Effective mass along ∇x from the ground state's density, in a hexagonal lattice with plane group p6

In the infinite continuum, H = −∇² + (∇²√ρ)/√ρ has ground state √ρ, where

ρ = 1 + 0.1 C₁ − 0.25 C₂
C₁ = cos 2x + cos 2y + cos(2x − 2y)
C₂ = cos(3x − 2y) + cos(2x + y) + cos(x − 3y)

The coordinates are the phases of the reciprocal basis vectors, in which ∇² = ∂x² + ∂x∂y + ∂y². For small k along ∇x the lowest band is φ|k|². Bound φ = m/m*, which is also a mean-field condensate's superfluid fraction at this density.

Bounds are rounded outwards (lower ones down, upper ones up). Percentages come from the printed numbers.

For periodic u, the state √ρ exp(iκ(x + u)) has energy κ²J, where J = ⟨ρ|∇(x + u)|²⟩ is a mean over the cell. The best u is exact to order κ², so φ = min J. Subdividing the cell proves 0.18 ≤ ρ ≤ 1.57, so φ ≥ 0.18. By Cauchy–Schwarz, any conserved current also gives a lower bound. A uniform one gives φ ≥ 1/⟨1/ρ⟩ ≥ 0.82. At fixed x, ρ averages to 1 + 0.1 cos 2x, so the best u(x) gives the harmonic mean of that, φ ≤ 0.995.

Any u has a residual r = ∇·ρ∇(x + u), and correcting it would lower J by exactly ⟨r (−∇·ρ∇)⁻¹ r⟩. Replacing ρ there by its extremes puts the minimum between J − R/0.18 and J − R/1.57, where R = ⟨r (−∇²)⁻¹ r⟩. These 31 waves are needed, with −∇²f = tf:

wave | t | mean square
f₁ = sin 2x | 4 | 1/2
f₂ = sin(2x − 2y) | 4 | 1/2
f₃ = sin 2y | 4 | 1/2
f₄ = sin(3x − 2y) | 7 | 1/2
f₅ = sin(2x + y) | 7 | 1/2
f₆ = sin(x − 3y) | 7 | 1/2
f₇ = sin x | 1 | 1/2
f₈ = sin y | 1 | 1/2
f₉ = sin(2x − y) | 3 | 1/2
f₁₀ = sin(x − 2y) | 3 | 1/2
f₁₁ = sin 3x | 9 | 1/2
f₁₂ = sin(3x − 3y) | 9 | 1/2
f₁₃ = sin 3y | 9 | 1/2
f₁₄ = sin(4x − 2y) | 12 | 1/2
f₁₅ = sin(2x + 2y) | 12 | 1/2
f₁₆ = sin(2x − 4y) | 12 | 1/2
f₁₇ = sin(4x − y) | 13 | 1/2
f₁₈ = sin(3x − 4y) | 13 | 1/2
f₁₉ = sin(x + 3y) | 13 | 1/2
f₂₀ = sin 4x | 16 | 1/2
f₂₁ = sin(4x − 4y) | 16 | 1/2
f₂₂ = sin(5x − 2y) | 19 | 1/2
f₂₃ = sin(3x − 5y) | 19 | 1/2
f₂₄ = sin(2x + 3y) | 19 | 1/2
f₂₅ = sin(5x − y) | 21 | 1/2
f₂₆ = sin(5x − 4y) | 21 | 1/2
f₂₇ = sin(4x + y) | 21 | 1/2
f₂₈ = sin(4x − 5y) | 21 | 1/2
f₂₉ = sin(x + 4y) | 21 | 1/2
f₃₀ = sin(6x − 4y) | 28 | 1/2
f₃₁ = sin(4x + 2y) | 28 | 1/2

∇x·∇C₁ = −2 f₁ − f₂ − f₃ and ∇x·∇C₂ = −2 f₄ − 2.5 f₅ + 0.5 f₆. So u = 0 has r = −0.2 f₁ − 0.1 f₂ − 0.1 f₃ + 0.5 f₄ + 0.625 f₅ − 0.125 f₆ and R = 0.2²×(1/2)/4 + 0.1²×(1/2)/4 + 0.1²×(1/2)/4 + 0.5²×(1/2)/7 + 0.625²×(1/2)/7 + 0.125²×(1/2)/7 ≈ 0.05438, giving 0.697 ≤ φ ≤ 0.966, which gains nothing from below. Next vary u in f₁, f₂, f₄ and f₅.

−∇·(C₁∇f₁) = f₂ + f₃ + 3 f₁₄ + 3 f₁₅ + 4 f₂₀
−∇·(C₂∇f₁) = (1/2) f₈ + (3/2) f₁₂ + (5/2) f₁₉ + 4 f₂₂ + (9/2) f₂₇
−∇·(C₁∇f₂) = f₁ − f₃ + 3 f₁₄ + 3 f₁₆ + 4 f₂₁
−∇·(C₂∇f₂) = (1/2) f₇ − (3/2) f₁₃ + (5/2) f₁₇ + 4 f₂₃ + (9/2) f₂₆
−∇·(C₁∇f₄) = f₇ + (3/2) f₁₀ + 3 f₁₁ + 4 f₁₈ + (11/2) f₂₂ + 6 f₂₆
−∇·(C₂∇f₄) = (7/4) f₅ + (7/4) f₆ + (21/4) f₂₅ + (21/4) f₂₈ + 7 f₃₀
−∇·(C₁∇f₅) = f₈ + (3/2) f₉ + 3 f₁₃ + 4 f₁₇ + (11/2) f₂₄ + 6 f₂₇
−∇·(C₂∇f₅) = (7/4) f₄ − (7/4) f₆ + (21/4) f₂₅ + (21/4) f₂₉ + 7 f₃₁

With coefficients c₁, c₂, c₄ and c₅, J = 1 + 0.2 c₁ + 0.1 c₂ − 0.5 c₄ − 0.625 c₅ + 2 c₁² + 0.1 c₁c₂ + 2 c₂² + 3.5 c₄² − 0.4375 c₄c₅ + 3.5 c₅². Near its minimum, u = −0.049 f₁ − 0.024 f₂ + 0.077 f₄ + 0.094 f₅ has J ≈ 0.9451 and
r = −0.0016 f₁ + 0.0009 f₂ − 0.0975 f₃ + 0.002125 f₄ + 0.0006875 f₅ − 0.1324375 f₆ − 0.0107 f₇ − 0.015525 f₈ − 0.0141 f₉ − 0.01155 f₁₀ − 0.0231 f₁₁ − 0.018375 f₁₂ − 0.0192 f₁₃ + 0.0219 f₁₄ + 0.0147 f₁₅ + 0.0072 f₁₆ − 0.0526 f₁₇ − 0.0308 f₁₈ − 0.030625 f₁₉ + 0.0196 f₂₀ + 0.0096 f₂₁ − 0.09135 f₂₂ − 0.024 f₂₃ − 0.0517 f₂₄ + 0.2244375 f₂₅ − 0.0732 f₂₆ − 0.111525 f₂₇ + 0.1010625 f₂₈ + 0.123375 f₂₉ + 0.13475 f₃₀ + 0.1645 f₃₁.
Then R ≈ 0.00631 (its largest parts being 20% from f₆, 19% from f₂₅ and 19% from f₃), so 0.910 ≤ φ ≤ 0.942. The best u has the symmetry of ∇x·∇ρ, and all such waves up to a cutoff give:

symmetrized waves in u | J ≤ | φ ≥ | φ ≤ | width/(1 − φ) | time
15 with t ≤ 7 | 0.943 | 0.920 | 0.940 | 32% | 0.9 ms
36 with t ≤ 19 | 0.942 | 0.923 | 0.940 | 27% | 0.9 ms
81 with t ≤ 43 | 0.9374 | 0.9351 | 0.9371 | 3.2% | 1 ms
180 with t ≤ 97 | 0.936695 | 0.936588 | 0.936683 | 0.15% | 3 ms
384 with t ≤ 211 | 0.9366632 | 0.9366591 | 0.9366628 | 0.0058% | 10 ms

So 1.0676200 ≤ m*/m ≤ 1.0676243. Second order in ρ − 1 gives 1 − 0.05438, which is provably too high, by about 14% of 1 − φ.

Changing the modulation gives:

ρ | second order | certified φ
1 + 0.05 C₁ − 0.125 C₂ | 0.9864 | [0.9857, 0.9858]
1 − 0.05 C₁ + 0.125 C₂ | 0.9864 | [0.9865, 0.9866]
1 − 0.25 C₂ | 0.9531 | [0.9460, 0.9461]
1 + 0.1 C₁ | 0.9925 | [0.9926, 0.9927]